A two-dimensional exciton with Rashba coupling in both bands

In effective atomic units, H = ½p² + (σ_xp_y − σ_yp_x) − 0.2(τ_xp_y − τ_yp_x) − 1/r describes the relative motion at zero total momentum, with Pauli matrices σ and τ for the two carriers and no exchange. Enclose E, the second level with J_z = L_z + (σ_z + τ_z)/2 = 0 and even parity under x → −x combined with σ_xτ_x, in the 2D continuum.

Bounds are rounded outwards (lower ones down, upper ones up), and each ε up to which W ≥ 0 is proved is rounded down. Gaps and percentages come from the printed numbers.

The mirror parity makes the two helicities equal, so the couplings add. Without the attraction, H₀ has in this sector the lowest band ½p² − √((0.8p_y)² + (0.8p_x)²). Its minimum is at |p| = 0.8, where the energy is E₀ = −0.8²/2 = −0.32. Below, a label (m, spin) stands for its normalized projection on the mirror sector, so that m = 0 with ↑↓ has the spinor (|↑↓⟩ + |↓↑⟩)/√2.

Giving 0.225p² to the attraction puts its second level in this sector, n = 3/2, at −(2/9)/0.45. Then the band of H₀ − 0.225p² starts at −0.8²/1.1 = −32/55. Together, E ≥ −1.0757.

To prove E ≥ ε, show that H − ε has at most one negative eigenvalue. For a share t of the kinetic energy, write H − ε = [t(p² + λ²)/2 − 1/r] + W. The bracket is diagonal in the Sturmians, which are Coulomb functions with the common exponent λ and ⟨1/r⟩ = 1. Its entries are tλn − 1, with n = radial nodes + |m| + ½, so only the first few are negative. If W ≥ 0, then W ≥ WP(PWP)⁻¹PW for any projector P (Aronszajn), and with P on a few Sturmians that leaves a finite matrix.

Now P takes all Sturmians with n ≤ N. The upper bound is Rayleigh–Ritz's in the same shells, with its own λ, and both are checked in interval arithmetic.
N | functions | λ | t | lower | upper | gap/binding | seconds, given λ
3/2 | 3 | 1.3 | 0.38 | −0.84 | −0.22 | 1.9 | 0.008
5/2 | 5 | 1.2 | 0.33 | −0.727 | −0.557 | 0.52 | 0.007
9/2 | 9 | 1.2 | 0.28 | −0.6537 | −0.6378 | 0.049 | 0.008
13/2 | 13 | 1.2 | 0.279 | −0.64597 | −0.64501 | 0.0029 | 0.01
19/2 | 19 | 1.2 | 0.279 | −0.6455503 | −0.6455390 | 3.5e-5 | 0.01
27/2 | 27 | 1.2 | 0.27 | −0.645545951 | −0.645545926 | 7.7e-8 | 0.008
The binding energy obeys 0.325545926 ≤ E₀ − E ≤ 0.325545951, and relative gaps use its lower end. The earlier lower bound falls short of the best upper one by 132% (shared kinetic energy).

At N = 19/2 and λ = 1.2, a small t leaves more Sturmians with tλn < 1, and a large t makes W ≥ 0 fail sooner:
t | 1/(tλ) | W ≥ 0 is proved up to ε = | lower
0.03 | 27.8 | −0.3515 | none found
0.07 | 11.9 | −0.3945 | none found
0.2 | 4.17 | −0.5440 | −0.645562
0.279 | 2.99 | −0.6448 | −0.6455503
0.55 | 1.52 | −1.1072 | −1.108

The best Ritz function's moments (uncertified) are ⟨1/r⟩ ≈ 0.557, ⟨r⟩ ≈ 2.49, ⟨σ_xp_y − σ_yp_x⟩ ≈ −0.918, ⟨τ_xp_y − τ_yp_x⟩ ≈ −0.918 and ⟨σ·τ⟩ ≈ 1.00. The weights of abs(m) = 0 and 1 are 0.5737 and 0.4263.

Other levels, bounded the same way:
sector | level | lower | upper | level − E ≥ | ≤
J_z = 0, odd mirror parity | 1 | −3.22879 | −3.22874 | −2.58325 | −2.58319
J_z = 1 | 1 | −2.95436 | −2.95430 | −2.30882 | −2.30875
J_z = 2 | 1 | −1.27028 | −1.27026 | −0.62474 | −0.62471
J_z = 0, even mirror parity | 1 | −2.58498 | −2.58496 | −1.93944 | −1.93941

Varying a factor on the coupling:
factor | E₀ | binding at least | at most
0.3 | −0.0288 | 0.24468 | 0.24471
0.7 | −0.1568 | 0.29411 | 0.29412
1 | −0.32 | 0.32554 | 0.32555
1.4 | −0.6272 | 0.35831 | 0.35832